Delsarte–Yudin and Cohn–Woo three-point bounds for 5 particles on the sphere S² with the Yukawa repulsion exp(−r)/r

N = 5 classical particles lie on the unit sphere in ℝ³, and r is the chord between two. The energy E sums exp(−r)/r over all 10 pairs, and E₀ is its minimum.

Bounds are rounded outwards (lower ones down, upper ones up). The percentages that pairs and triples leave or close come from the printed bounds.

Write exp(−r)/r as f(t), with t = x·y = 1 − r²/2. The zonal polynomials of S² are P₁ = t, P₂ = (3t² − 1)/2, P₃ = (5t³ − 3t)/2, P₄ = (35t⁴ − 30t² + 3)/8, … By the addition theorem, each structure factor S_k = 1 + (2/5) Σ_pairs P_k(t) is a sum of squares. For h = Σ c_k P_k,
E = 12.5 c₀ − 2.5 h(1) + Σ_pairs (f − h) + 2.5 Σ_(k≥1) c_k S_k,
so E₀ ≥ 12.5 c₀ − 2.5 h(1) if h ≤ f and c₁, c₂, … ≥ 0.

Where should h touch f? The uniform moments are ⟨t^j⟩ = 0, 1/3, 0, … If S₁ to S_m vanished, a particle's 4 partners would have Σ t^j = 5⟨t^j⟩ − 1 = −1, 2/3, −1, … up to j = m. Rule m, the Gauss or Radau quadrature for these sums, puts w partners at each root t of a polynomial. As f's derivatives are nonnegative, its Hermite interpolant there is an h ≤ f. Each has c_k ≥ 0, and proves E₀ ≥ 2.5 Σ w f. The last column is the rule's own 1 + Σ w P_(m+1)(t), which no real configuration can make negative. All entries are calculated from the unrounded t and w.
m | polynomial | t (w) | f(t) | lower bound | S_(m+1)
1 | 4t + 1 | −1/4 (4) | 0.1301 | 1.301 | −0.63
2 | (t + 1)(9t + 1) | −1 (0.63), −1/9 (3.38) | 0.06767, 0.1511 | 1.3804 | 0.93
At m = 3, 3t² + 6t + 1 has a root outside (−1, 1). Rule 2 has S₄ = 2.7, S₅ = −0.29, S₆ = 0.83, S₇ = 1.1, S₈ = 2.2. Imposing S_k ≥ 0 up to k = 14 gives 1.3821.

For an explicit h of degree 2, round the nodes to −1, −0.1, −0.1 (doubled where h is tangent). Calculated unrounded and shown to 5 decimals, f's divided differences are
order 0: 0.06767, 0.15298, 0.15298
order 1: 0.09479, 0.17267
order 2: 0.08654
h = 0.06767 + 0.09479(t + 1) + 0.08654(t + 1)(t + 0.1)
= 0.17111 + 0.18998t + 0.08654t²
= 0.19996 + 0.18998 P₁ + 0.05769 P₂.
Here f − h = (t + 1)(t + 0.1)² f⁽³⁾(ξ)/6 ≥ 0, h(1) = 0.44763 and E₀ ≥ 1.380.

Could real particles follow rule 2? Call its shells A, B. The polynomials ℓ_a = Σ ℓ_ak P_k that are 1 on shell a and 0 on the others are −0.125 − 1.125 P₁, 1.125 + 1.125 P₁. Sums of their products would be uniform averages, so a pair in shell c, at t, would carry 5 Σ ℓ_ak ℓ_bk P_k(t)/n_k − ℓ_a(1)δ_bc − ℓ_b(1)δ_ac triangles with the other sides a and b, where n_k = 1, 3 counts harmonics. The table uses the unrounded t and ℓ.
ab on c | Gram determinant | count
AA on A | −4 | 0.469
AB on A | −1.235 | −0.844
BB on A | −0.049 | 4.219
AA on B | −1.235 | −0.156
AB on B | −0.049 | 0.781
BB on B | 0.96 | 1.594
The count is negative for AB on A and AA on B. The count is positive, although a negative determinant forbids the triangle, for AA on A, BB on A and AB on B.

For three distinct particles x, y, z let u = x·y, v = x·z, p = y·z − uv and q = (1 − u²)(1 − v²). The zonal polynomials of the azimuths about x become Q₀ = 1, Q₁ = p, Q₂ = 2p² − q, Q₃ = 4p³ − 3pq, Q₄ = 8p⁴ − 8p²q + q², Q₅ = 16p⁵ − 20p³q + 5pq², … Averaged over triples, M_k[i, j] = 3⟨u^i v^j Q_k⟩ + ⟨u^(i+j) (1 − u²)^k⟩ is positive semidefinite, by the same addition theorem, and the Gram determinant requires q ≥ p². A semidefinite program adds this up to total degree D, and interval arithmetic verifies its bound.
D | moments | nearest shells t (w) with w > 0.06, uncertified | lower bound | seconds
4 | 10 | −1 (0.5), −0.46 (0.7), −0.04 (2.7) | 1.39663 | 0.2
6 | 22 | −1 (0.4), −0.54 (0.9), −0.03 (2.5), 0.17 (0.1) | 1.405270 | 0.3
8 | 40 | −1 (0.4), −0.5 (1.2), 0 (2.4) | 1.40556109 | 1.3

The best of 1000 numerical descents has, numerically, the point group D3h and 2 kinds of site (3 + 2). Its pairs lie at t = −1 (×1), −1/2 (×3), 0 (×6), where f = 0.06767, 0.1021, 0.1719. Its verified energy gives 1.40556109 ≤ E₀ ≤ 1.40556111. Pairs alone leave 1.7% of the upper bound. Triples close 61.9% of that at D = 4, 98.8% at D = 6 and over 99.9% at D = 8, leaving under 10⁻⁵%.

At D = 4 the gain over pairs (uncertified) falls to 83% without M₀, under 1% without M₁ and 38% without M₂. It stays above 95% without q ≥ p². At D = 8, no pair's slack can exceed the gap, so interval bounds on it show that a ground state has every r in [1.413, 1.415], [1.731, 1.733] or [1.999, 2].